Weighted clusters for the spin-1/2 XXZ model on the rhombus-decorated honeycomb lattice, Δ = −0.25

Spins 1/2 sit on the infinite honeycomb lattice with every bond replaced by two paths of two bonds. Its 2D cell has eight sites (A1, A2, B1 to B6), and B1(1,0) is B1 shifted by (1,0) cells. Each cell's twelve bonds are equivalent, with J = 1: A1–B1, A1–B2, A1–B3, A1–B4, A1–B5, A1–B6, A2–B1(1,0), A2–B2(1,0), A2–B3, A2–B4(0,1), A2–B5, A2–B6(0,1).
H = Σ J (SˣᵢSˣⱼ + SʸᵢSʸⱼ + Δ SᶻᵢSᶻⱼ) counts each bond once, with Δ = −0.25 and ħ = 1. Bound the ground-state energy per site, e.

Bounds are rounded outwards (lower ones down, upper ones up). Gaps and percentages come from the printed numbers.

Let t be the mean of ⟨SˣSˣ + SʸSʸ⟩ over the bonds and z that of ⟨SᶻSᶻ⟩ over the bonds. Then e = 1.5 t − 0.375 z. One bond splits by its total Sᶻ, with levels −0.4375, 0.5625, −0.0625. Term by term, e ≥ −(3/2) × 0.4375 > −0.6563.

Any state bounds e from above. These repeat a unit along the given cell vectors, perhaps with commuting or disjoint gates on top, so that interval arithmetic can evaluate them on the infinite lattice.
optimized unit | repeated by | e ≤
eight unentangled spins | (1,0) (0,1) | −0.375 + 10⁻⁶
eight spins with 12 commuting gates exp(−iθSᶻSᶻ), one a bond, in local axes | (1,0) (0,1) | −0.3929
one 16-site cluster | (1,0) (1,−2) | −0.3907
one 16-site cluster joined by three 4-site gates | (1,0) (1,−2) | −0.3962

For Anderson's cluster bound, spread one cell's total couplings, 12 for t and −3 for z, over the matching terms in a cluster, to make an operator W. Averaged over its symmetry copies, ⟨W⟩ = 8e in the ground state, so e ≥ λ/8 for its lowest eigenvalue λ. The weights can be tuned, and other terms added with weights that cancel over equivalent places, since neither changes that average. These are six of 49 clusters tried with tuned weights, each the best trade-off of bound and simplicity in its size range, except V, picked as a weaker contrast:
I, A1 with four of its six neighbours: A1, B3, B4, B5, B6
II, A1 with its six neighbours: A1, B1, B2, B3, B4, B5, B6
III, A1 with its six neighbours and two further sites: A1, B1, B3, B4, B2, B5, B6, A2, A2(0,−1)
IV, a square with its eight neighbours: A1, B3, A2, B5, B1, B2, B4, B6, B1(1,0), B2(1,0), B4(0,1), B6(0,1)
V, a dodecagon: A1, B1, A2(−1,0), B5(−1,0), A1(−1,0), B6(−1,0), A2(−1,−1), B1(0,−1), A1(0,−1), B5(0,−1), A2(0,−1), B6
VI, a square with its eight neighbours and two further sites: A1, B3, A2, B5, B4, B4(0,1), B6, B6(0,1), B1, B1(1,0), B2, B2(1,0), A1(0,1), A2(0,−1)

The table has certified lower bounds on e, with the number of free weights in brackets. The gap is from a row's best bound to the best trial state's energy, relative to that energy's magnitude, 0.3962.
cluster | sites | bonds | equal weights | tuned weights | added pair terms | added four-site terms | gap | seconds
I | 5 | 4 | −0.4365 | none free | none free | none free | 10% | <0.1
II | 7 | 6 | −0.4177 | none free | none free | none free | 5.4% | 0.1
III | 9 | 10 | −0.4260 | −0.4130 (4) | −0.4128 (12) | not run | 4.2% | 0.6
IV | 12 | 12 | −0.4117 | −0.4089 (2) | −0.4082 (8) | not run | 3.0% | 2
V | 12 | 12 | −0.4466 | none free | none free | none free | 13% | 0.5
VI | 14 | 16 | −0.4185 | −0.4074 (6) | −0.4060 (30) | not run | 2.5% | 8
On VI, tuned weights close 50% of the gap from −0.4185 and added pair terms 6.3%. The 9 sites of III beat the 12 of V by 0.0338.

Number the sites of IV from 1 to 12. Each row's terms share its weight evenly.
for | terms | equal weight | mean in a ground state of that W | tuned weight
t | 1–2, 1–4, 2–3, 3–4 | 4 | −0.272 | 8.7
t | 1–5, 1–6, 1–7, 1–8, 3–9, 3–10, 3–11, 3–12 | 8 | −0.290 | 3.3
z | 1–2, 1–4, 2–3, 3–4 | −1 | −0.032 | −5.5
z | 1–5, 1–6, 1–7, 1–8, 3–9, 3–10, 3–11, 3–12 | −2 | −0.042 | 2.5
Equal weights let t be −0.290 on 1–5 but −0.272 on the equivalent 1–2. Tuning gives these two terms the weights 0.41 and 2.2, and both means become −0.282 in a mixture of the tuned W's lowest states. For total Sᶻ = 0, 1, 2, 3, 4, W's lowest levels are −3.2708, −3.2500, −3.1828, −3.0467, −2.7404, and no other sector goes below the least of them. With these rounded weights, interval Cholesky factorization proves W ≥ −3.2708, so e ≥ −0.4089.

The best lower bound is the table's entry for VI with added pair terms, whose certificate isn't printed. So −0.4060 ≤ e ≤ −0.3962, which is 0.0212 to 0.0310 below the unentangled state's −0.375. Quantum Monte Carlo on 800 sites at temperature 1/40 gives an uncertified −0.3986 ± 0.0001, 76% of the way from the lower bound to the upper.
uncertified mean | optimum of cluster VI | best trial state | difference × coefficient in e
t | −0.2793 | −0.2722 | 0.0107
z | −0.0349 | −0.0321 | −0.0011
The last column adds up to 0.0096, which differs from cluster VI's gap of 0.0098 owing to rounding.

Retuning cluster IV, without added terms, at other values of Δ gives these bounds, beside its uncertified means:
Δ | e ≥ | t | z
−0.85 | −0.3806 | −0.28 | −0.03
−0.65 | −0.3889 | −0.28 | −0.03
−0.45 | −0.3984 | −0.28 | −0.03
−0.05 | −0.4204 | −0.28 | −0.04
0.15 | −0.4328 | −0.28 | −0.04
0.55 | −0.4604 | −0.28 | −0.05
Used as a trial state at another Δ, the original ground state has energy e + (1.5 z)(Δ + 0.25), which can't be below that row's bound. Since e ≤ −0.3962, Δ = 0.55 gives z ≥ (−0.4604 + 0.3962)/1.2 ≥ −0.054 and Δ = −0.85 gives z ≤ (−0.3806 + 0.3962)/(−0.9) ≤ −0.017.